Lowest level of an undecomino with hard, free and attractive walls

· A · ·
B C D E
F G H I
J K · ·

In the union of these 11 unit squares, a particle has the energy ∫|∇ψ|² + ∮αψ², so that ∂ψ/∂n + αψ = 0 on the boundary. Here α = −1 along the top of DE; α = 0 (free, or Neumann) along the right of K and the bottom of HI; and α = ∞ (hard, ψ = 0) on every other wall. Bound the lowest eigenvalue λ, in the continuum, and decide its sign. Also bound s = ∫ψ² over the wall with α = −1, for the normalized ground state.

Bounds are rounded outwards (lower ones down, upper ones up). Gaps and the bounds on s come from the printed numbers.

Along a straight run of squares, the energy per unit probability is at least the lowest level of an interval with the same length and end coefficients.

direction | runs | length | α at the ends | level ≥
along x | A | 1 | ∞, ∞ | 9.869
along x | BCDE, FGHI | 4 | ∞, ∞ | 0.616
along x | JK | 2 | 0, ∞ | 0.616
along y | ACGK | 4 | ∞, ∞ | 0.616
along y | BFJ | 3 | ∞, ∞ | 1.096
along y | DH, EI | 2 | −1, 0 | −1.067

No square's two runs are cheaper than D's, so slicing gives λ ≥ −0.451.

From above, try a piecewise bilinear ψ with these corner values:

 ·  0  0  ·  ·
 0  0  0 20  0
 0  5 11 10  0
 0  5  9 10  0
 0  0  0  ·  ·

Summed over A to K, ∫|∇ψ|² = (0 + 100 + 474 + 984 + 1600 + 150 + 160 + 10 + 600 + 100 + 334)/6 = 752 and ∫ψ² = (0 + 100 + 804 + 4164 + 2800 + 300 + 2104 + 3604 + 1200 + 100 + 604)/36 = 1315/3. The integral of ψ² is 800/3 where α = −1. So λ ≤ 1456/1315 ≤ 1.108.

Hersch's method gives each shared edge its own number p, and adds p∫ψ² over that edge to the energy on one side and −p∫ψ² on the other, which changes nothing in total. Each square then separates into intervals with these Robin coefficients at their ends (α at walls), and λ is at least the lowest square's level. The table gives each interval's two coefficients and its ground state, with rounded constants and coordinates measured within the square, and adds up the exact levels, each rounded down.

square | x ends: ground state | y ends: ground state | level ≥
A | (∞, ∞): sin(πx) | (−3.1, ∞): sinh(3.09(1−y)) | 9.869 − 9.531 = 0.338
B | (∞, −1.5): sinh(1.29x) | (−0.2, ∞): sin(1.43(1−y)) | −1.659 + 2.050 = 0.391
C | (1.5, −1.3): sinh(1.28x + 1.3) | (0.4, 3.1): sin(1.42(1−y) + 0.43) | −1.651 + 2.008 = 0.357
D | (1.3, 0.5): cos(1.21x − 0.82) | (0.5, −1): cosh(1.09y + 0.50) | 1.468 − 1.184 = 0.284
E | (−0.5, ∞): sin(1.17(1−x)) | (0.8, −1): cosh(1.03y + 1.0) | 1.358 − 1.067 = 0.291
F | (∞, −1.2): sinh(0.790x) | (0.9, 0.2): cos(0.959y − 0.75) | −0.625 + 0.919 = 0.294
G | (1.2, −0.5): sin(0.285x + 0.23) | (1.1, −0.4): sin(0.459y + 0.39) | 0.080 + 0.210 = 0.290
H | (0.5, 0.5): cos(0.960x − 0.48) | (0, −0.5): cosh(0.772y) | 0.921 − 0.596 = 0.325
I | (−0.5, ∞): sin(1.17(1−x)) | (0, −0.8): cosh(1.03y) | 1.358 − 1.066 = 0.292
J | (∞, −1): x | (∞, −0.9): sin(0.542y) | 0.294
K | (1, 0): cos(0.860(1−x)) | (∞, −1.1): sinh(0.553y) | 0.740 − 0.307 = 0.433

Hence λ ≥ 0.284, set by D. Subdividing tightens this. Each row below uses the optimal p on its grid for the lower bound, and Rayleigh–Ritz with piecewise biquadratic functions for the upper one. The best trial state's kinetic energy is 1.80. Graded parts grow as 1:3:5:… from both ends.

parts per side | numbers p | functions | lower | upper | gap/kinetic energy | time
1 | 14 | 37 | 0.301 | 0.677 | 21% | 5 ms
2 equal | 72 | 163 | 0.369 | 0.620 | 14% | 10 ms
4 graded | 320 | 679 | 0.454 | 0.569 | 6.4% | 20 ms
8 graded | 1344 | 2767 | 0.498 | 0.548 | 2.8% | 0.1 s
16 graded | 5504 | 11167 | 0.518 | 0.540 | 1.2% | 0.5 s

The attraction is too weak to pull λ below zero, which the printed certificate is the first to prove.

If α = −1 is changed to β, the old ground state shows that the new level is at most 0.540 + (β + 1)s.

β | lower | upper | hence
−1.5 | −0.433 | −0.394 | s ≤ 1.95
−1.1 | 0.373 | 0.406 | s ≤ 1.67
−0.9 | 0.629 | 0.658 | s ≥ 0.890
−0.5 | 0.935 | 0.955 | s ≥ 0.790

The best biquadratic trial state has s = 1.26.